Barta bounds for the 3pσ level of NHe⁸⁺ at R = 1.2

An electron in ℝ³ has H = −½Δ − 7/r_A − 2/r_B in atomic units, with A and B fixed 1.2 apart. With ξ = (r_A+r_B)/1.2 and η = (r_B−r_A)/1.2, 3pσ is f(ξ)g(η), where f has one node and g has one node. We enclose its energy E without any integral.

Bounds are rounded outwards (lower ones down, upper ones up). Gaps come from the printed bounds.

For E = −(25/18)p², 2r_Ar_B(H−E) acts on fg as the sum of
X = −(ξ²−1)∂² − 2ξ∂ + p²(ξ²−1) − 10.8ξ and Y = −(1−η²)∂² + 2η∂ + p²(1−η²) − 6η.
X's second eigenvalue α and Y's second β grow with p and cancel at 3pσ, so α + β ≥ 0 at some p proves E ≥ −(25/18)p². Barta's inequality, applied between the nodes, keeps them within the ranges of Xf/f and Yg/g for trial functions with the right numbers of nodes. These ratios have poles unless Xf and Yg vanish at the nodes.

From below, take p = 1.74, t = (ξ−1)/(ξ+1) in [0,1), and f = (ξ+1)^(2.11) e^(−1.74ξ)h(t). Then Xf/f has the term (3.48×3.11 − 10.8)ξ ≥ 0.0228, and the rest is −9.453 − 4.452t − [t(1−t)²h″ + (1 − 4.74t − 3.22t²)h′]/h. Put h = (t−0.193)exp(∫v dt) with v ≈ 0.138, which makes Xf vanish at 0.193. That makes the rest
−4.410 − 0.096t + 0.207t² − 0.019t³,
whose turning and end values are −4.410 at t = 0, −4.421 at 0.24 and −4.318 at 1. Adding the ξ term's 0.0228, α ≥ −4.40.
Put g = (η−0.74)exp(∫v dη) with v = ℓ + (η−0.74)(0.18), where ℓ ≈ 1.636 has the least degree that makes Yg vanish at 0.74. Then Yg/g = 3.028 − 6η − 3.028η² − (1−η²)(2.438 + 0.541η + 0.032η²) + 2η(1.503 + 0.18η) − (−4.061 − 3.271η − 0.36η²), the last bracket coming from differentiating the factor (η−0.74). That is
4.651 − 0.264η + 0.098η² + 0.541η³ + 0.032η⁴,
whose turning and end values are 4.504 at η = −1, 4.742 at −0.48, 4.594 at 0.34 and 5.057 at 1. So β ≥ 4.50, α + β ≥ 0.1, and E ≥ −(25/18)(1.74)² ≥ −4.21. Here and below, coefficients are shown rounded, but each step and value uses the exact ones.

From above, take p = 1.708, and f = (ξ+1)^(2.161) e^(−1.708ξ)h(t). Then Xf/f has the term (3.416×3.161 − 10.8)ξ ≤ −0.002024, and the rest is −9.5430 − 4.6699t − [t(1−t)²h″ + (1 − 4.51t − 3.322t²)h′]/h. Put h = (t−0.2003)exp(∫v dt) with v ≈ 0.1430, which makes Xf vanish at 0.2003. That makes the rest
−4.6935 − 0.2088t + 0.2299t² − 0.0204t³,
whose turning and end values are −4.6935 at t = 0, −4.7430 at 0.49 and −4.6928 at 1. Adding the ξ term's −0.002024, α ≤ −4.694.
Put g = (η−0.732)exp(∫v dη) with v = ℓ + (η−0.732)(0.086), where ℓ ≈ 1.5770 has the least degree that makes Yg vanish at 0.732. Then Yg/g = 2.9173 − 6η − 2.9173η² − (1−η²)(2.3783 + 0.2604η + 0.0074η²) + 2η(1.5140 + 0.086η) − (−4.1367 − 3.1540η − 0.172η²)
= 4.6757 − 0.0784η − 0.2024η² + 0.2604η³ + 0.0074η⁴,
whose turning and end values are 4.2987 at η = −1, 4.6820 at −0.15, 4.6121 at 0.65 and 4.6628 at 1. So β ≤ 4.682, α + β ≤ −0.012, and E ≤ −(25/18)(1.708)² ≤ −4.051.

At p = 1.74, α's floor −4.40 becomes −6.07 with the node 0.193 at 0.183 and −4.88 with the node 0.193 at 0.203. At p = 1.74, β's floor 4.50 becomes 3.19 with the node 0.74 at 0.69, 3.55 with the node 0.74 at 0.79 and 3.87 without the coefficient 0.18. Without (ξ+1)^(2.11), Xf/f would fall like −7.32ξ and give no bound.

Tuning p, the nodes and the polynomials in the two exponents, of the listed degrees in t and η, gives these bounds on E. It starts from a fit to the finite-difference results below. The slack is how far the floors lie under α and β at the true p.
degrees | lower | upper | gap/(−E) | slack under α, β | time
1, 1 | −4.31 | −4.02 | 7.1% | 0.009, 0.5 | 60 ms
1, 2 | −4.136 | −4.058 | 1.9% | 0.009, 0.1 | 60 ms
2, 3 | −4.093 | −4.079 | 0.34% | 0.0009, 0.02 | 70 ms
2, 4 | −4.0864 | −4.0838 | 0.064% | 0.0009, 0.004 | 60 ms
3, 5 | −4.08482 | −4.08462 | 0.0049% | 4×10⁻⁶, 0.0003 | 60 ms
4, 7 | −4.084723 | −4.084708 | 0.00037% | <10⁻⁶, 2×10⁻⁵ | 90 ms
5, 9 | −4.08471736 | −4.08471697 | 9.5×10⁻⁶% | <10⁻⁶, <10⁻⁶ | 0.1 s

Finite differences, uncertified, give E ≈ −4.08472 and α = −β ≈ −4.649, with f vanishing at t ≈ 0.199 and g vanishing at η ≈ 0.732.